Certified correlations of a spin-(1, ½) Heisenberg strip with two sites, one square and four pentagons per cell

Each cell n ∈ ℤ has spins aₙ and bₙ of lengths 1 and ½ (ħ = 1), and

H = Σₙ [−aₙ·aₙ₊₁ + aₙ·bₙ₊₁ + bₙ·aₙ₊₂ − bₙ·bₙ₊₂].

Bound the mean of O = aₙ·bₙ, averaged over n, in every ground state, and then other correlations.

Bounds are rounded outwards (lower ones down, upper ones up). Widths come from the printed bounds.

The spectrum of O runs from −1 to 0.5. A matrix-product state of bond dimension χ = 48 has energy at most U = −2.4941 per cell. A ground state of H is a trial state for H + tΣₙO, so if that operator's energy is at least L(t), then t⟨O⟩ ≥ L(t) − U.

For t = 2, that operator is the sum of the translates of

K = 0.35 a₁·a₂ − 1.4 a₂·a₃ + 0.05 a₃·a₄ + a₁·b₂ + 0.05 b₁·a₃ + 0.95 b₂·a₄ − b₁·b₃ + 0.15 a₁·b₁ + 1.65 a₂·b₂ + 0.2 a₃·b₃.

The lowest sectors of K begin at −3.874 for total spin 3/2, −3.8953 for 5/2 and −3.689 for 7/2. So ⟨O⟩ ≥ (−3.896 + 2.4941)/2 ≥ −0.701.

For t = −1, take

K = −0.5 a₁·a₂ − 0.3 a₂·a₃ − 0.2 a₃·a₄ + 0.8 a₁·b₂ + 0.2 a₂·b₃ + 0.3 b₁·a₃ + 0.7 b₂·a₄ − b₁·b₃ − 0.2 a₁·b₁ − 0.4 a₂·b₂ − 0.4 a₃·b₃.

The lowest sectors of K begin at −2.276 for total spin 5/2, −2.238 for 7/2 and −2.233 for 9/2. So ⟨O⟩ ≤ (−2.276 + 2.4941)/(−1) ≤ −0.218.

Averaged over translations, any state's density matrix on the consecutive sites b₁, a₂, b₂, a₃, b₃, a₄, b₄, a₅, b₅ (written b₁…b₅) has equal marginals on its first and last seven spins. Minimizing the energy over all such matrices, at round values of t picked with hindsight from the optimization below, gives:

t | L(t) | ⟨O⟩
−2 | −1.970 | ≤ −0.262
−1 | −2.172 | ≤ −0.322
−0.5 | −2.361 | ≤ −0.266
0.5 | −2.869 | ≥ −0.750
1 | −3.175 | ≥ −0.681
2 | −3.861 | ≥ −0.684

With t optimized for each side, and shown rounded, the interval closes as follows. Each row rests on separate certificates, which are not printed. Widths are fractions of the operator's spectral range.

best cluster tried of each length, by L(0) | L(0) | best t (lower, upper) | ⟨O⟩ | width | time
b₁…b₃ | −2.934 | 4.22, −1.83 | −0.903 to −0.073 | 55% | 0.08 s
a₁…b₃ | −2.859 | 2.77, −1.84 | −0.781 to −0.084 | 46% | 0.1 s
a₁…a₄ | −2.619 | 1.295, −1.05 | −0.681 to −0.253 | 29% | 0.3 s
a₁…b₄ | −2.598 | 1.28, −1.023 | −0.680 to −0.317 | 24% | 0.7 s
b₁…b₅ | −2.596 | 1.34, −1.026 | −0.675 to −0.323 | 23% | 4 s

Without any U, b₁…b₅ allows −1 to 0.5; with U = −2.24999 (χ = 1), −0.792 to −0.146; with U = −2.317 (χ = 2), −0.767 to −0.187; with U = −2.457 (χ = 4), −0.700 to −0.289.

The same method bounds other means. The last two columns, from the density matrix that gives L(0) and from the trial state, are uncertified.

operator | spectral range | proved on b₁…b₅ | width | at L(0) | trial state
aₙ·aₙ₊₁ | 3 | 0.837 to 1 | 5.4% | 0.967 | 0.946
aₙ·bₙ₊₁ | 1.5 | −0.831 to −0.533 | 20% | −0.699 | −0.665
bₙ·bₙ₊₂ | 1 | 0.151 to 0.25 | 9.9% | 0.230 | 0.218
aₙ·bₙ | 1.5 | −0.675 to −0.323 | 23% | −0.510 | −0.500
bₙ·bₙ₊₁ | 1 | 0.130 to 0.25 | 12% | 0.227 | 0.223
aₙ·aₙ₊₂ | 3 | 0.755 to 1 | 8.2% | 0.954 | 0.935
aₙ·bₙ₊₂ | 1.5 | −0.784 to −0.359 | 28% | −0.625 | −0.472
aₙ·aₙ₊₃ | 3 | 0.664 to 1 | 11% | 0.981 | 0.945
bₙ·bₙ₊₃ | 1 | 0.124 to 0.25 | 13% | 0.227 | 0.223

These averages over n have consequences. The spins aₙ and bₙ₊₁ are entangled for at least some n, as −0.533 < −0.5, the limit for separable states.